Weighted clusters for a compass-type model on a 2/5-depleted body-centred cubic lattice, K = (1, 1)

Spins 1/2 with Pauli matrices σ = (X, Y, Z) sit on an infinite body-centred cubic lattice with 2/5 of its sites removed. Its 3D cell has three sites (A1, A2, B), and A2(0,−1,0) is A2 shifted by (0,−1,0) cells. Each cell's five bonds form two symmetry classes:
class 1, K₁ = 1: x-bonds A1–A2, A1–A2(0,−1,0), A1–A2(−1,−1,0) (making sheets)
class 2, K₂ = 1: y-bond A1–B(0,0,1); z-bond A2–B (making three-site paths)
H = Σ K σᵞᵢσᵞⱼ counts each bond once. Here γ is the bond's own axis. Bound the ground-state energy per site, e.

Bounds are rounded outwards (lower ones down, upper ones up). Gaps and percentages come from the printed numbers.

Let k₁, k₂ be the means of ⟨σᵞσᵞ⟩ over each class. Then e = k₁ + (2/3)k₂. A symmetry that permutes the bonds' axes permutes X, Y and Z with them, by a rotation that includes time reversal if the permutation is odd. A site's half of its bonds splits by axis into anticommuting sums, with norms (1.5, 0.5) at A1 and (0.5, 0.5) at B. Their squares add, so e ≥ −(2/3)√(1.5² + 0.5²) − (1/3)√(0.5² + 0.5²) ≥ −1.2898.

Any state bounds e from above. These repeat a unit along the given cell vectors, perhaps with commuting or disjoint gates on top, so that interval arithmetic can evaluate them on the infinite lattice.
optimized unit | repeated by | e ≤
three unentangled spins | (1,0,0) (0,1,0) (0,0,1) | −1.0555
three spins with 5 commuting gates exp(−iθSᶻSᶻ), one a bond, in local axes | (1,0,0) (0,1,0) (0,0,1) | −1.1080
one 15-site cluster | (1,2,0) (1,0,1) (1,−1,−1) | −1.1080
one 15-site cluster joined by one 4-site, three 3-site and one 2-site gate | (3,2,0) (1,0,1) (0,1,1) | −1.1092

For Anderson's cluster bound, spread one cell's total couplings, 3 for k₁ and 2 for k₂, over the matching terms in a cluster, to make an operator W. Averaged over its symmetry copies, ⟨W⟩ = 3e in the ground state, so e ≥ λ/3 for its lowest eigenvalue λ. The weights can be tuned, and other terms added with weights that cancel over equivalent places, since neither changes that average. These are six of 42 clusters tried with tuned weights, each the best trade-off of bound and simplicity in its size range, except IV, picked as a weaker contrast:
I, A1 with two of its four neighbours: A1, A2, B(0,0,1)
II, A1 with its four neighbours and two further sites: A1, A2, B(0,0,1), A2(0,−1,0), A2(−1,−1,0), B(0,−1,0), B(−1,−1,0)
III, A1 with its four neighbours and four further sites: A1, B(0,0,1), A2(0,0,1), A2, A2(0,−1,0), A2(−1,−1,0), B, B(0,−1,0), B(−1,−1,0)
IV, B with its two neighbours and six further sites: B, A2, A1(0,0,−1), A1, A1(0,1,0), A2(0,0,−1), A1(1,1,0), A2(0,−1,−1), A2(−1,−1,−1)
V, a class-1 hexagon with five of its twelve neighbours: A1, A2, A1(0,1,0), A2(−1,0,0), A1(−1,0,0), A2(−1,−1,0), B(−1,0,1), B(−1,0,0), B(−1,−1,0), B(0,0,1), B(0,1,1)
VI, a class-1 hexagon with six of its twelve neighbours: A1, A2, A1(0,1,0), A2(−1,0,0), A1(−1,0,0), A2(−1,−1,0), B, B(−1,0,0), B(0,0,1), B(−1,−1,0), B(−1,0,1), B(0,1,1)

The table has certified lower bounds on e, with the number of free weights in brackets. The gap is from a row's best bound to the best trial state's energy, relative to that energy's magnitude, 1.1092.
cluster | sites | bonds by class | equal weights | tuned weights | added pair terms | added four-site terms | gap | seconds
I | 3 | 1+1 | −1.2019 | none free | −1.2019 (1) | not run | 8.4% | <0.1
II | 7 | 3+3 | −1.1659 | −1.1256 (2) | −1.1241 (21) | −1.1241 (143) | 1.3% | 0.6
III | 9 | 3+5 | −1.2194 | −1.1233 (2) | −1.1233 (13) | −1.1233 (21) | 1.3% | 0.5
IV | 9 | 6+2 | −1.1872 | none free | −1.1872 (1) | none free | 7.0% | 0.1
V | 11 | 6+5 | −1.1367 | −1.1176 (4) | −1.1175 (68) | not run | 0.75% | 4
VI | 12 | 6+6 | −1.1175 | none free | −1.1175 (1) | not run | 0.75% | 0.7
On V, tuned weights close 69% of the gap from −1.1367 and added pair terms 0.36%. The 7 sites of II beat the 9 of IV by 0.0631.

Number the sites of V from 1 to 11. Each row's terms share its weight evenly.
for | terms | equal weight | mean in a ground state of that W | tuned weight
k₁ | 1–2, 2–3 | 1 | −0.912 | 0.04
k₁ | 1–6, 3–4 | 1 | −0.836 | 1
k₁ | 4–5, 5–6 | 1 | −0.823 | 1.96
k₂ | 1–10, 3–11 | 0.8 | −0.401 | 0.34
k₂ | 4–8, 6–9 | 0.8 | −0.430 | 1
k₂ | 5–7 | 0.4 | −0.435 | 0.66
Equal weights let k₁ be −0.912 on 1–2 but −0.823 on the equivalent 4–5. Tuning gives these two terms the weights 0.020 and 0.98, and both means become −0.865 in a mixture of the tuned W's lowest states. With these rounded weights, interval Cholesky factorization proves W ≥ −3.3527, so e ≥ −1.1176.

The best lower bound is the table's entry for V with added pair terms, whose certificate isn't printed. So −1.1175 ≤ e ≤ −1.1092, which is 0.0537 to 0.0620 below the unentangled state's −1.0555. Diagonalizing 12 sites with periods (1,2,1) (1,0,1) (1,0,−1) gives an uncertified −1.1094.
uncertified mean | optimum of cluster V | best trial state | difference × coefficient in e
k₁ | −0.8654 | −0.8951 | −0.0297
k₂ | −0.3781 | −0.3212 | 0.0379
The last column adds up to 0.0082, which differs from cluster V's gap of 0.0083 owing to rounding.

Retuning cluster V, without added terms, at other values of K₂ gives these bounds, beside its uncertified means:
K₂ | e ≥ | k₁ | k₂
0.25 | −1.0070 | −0.99 | −0.08
0.5 | −1.0281 | −0.97 | −0.17
0.75 | −1.0642 | −0.93 | −0.27
1.25 | −1.1915 | −0.77 | −0.51
1.5 | −1.2880 | −0.64 | −0.64
2 | −1.5356 | −0.44 | −0.82
Used as a trial state at another K₂, the original ground state has energy e + ((2/3)k₂)(K₂ − 1), which can't be below that row's bound. Since e ≤ −1.1092, K₂ = 1.25 gives k₂ ≥ (−1.1915 + 1.1092)/(1/6) ≥ −0.494 and K₂ = 0.75 gives k₂ ≤ (−1.0642 + 1.1092)/(−1/6) ≤ −0.270.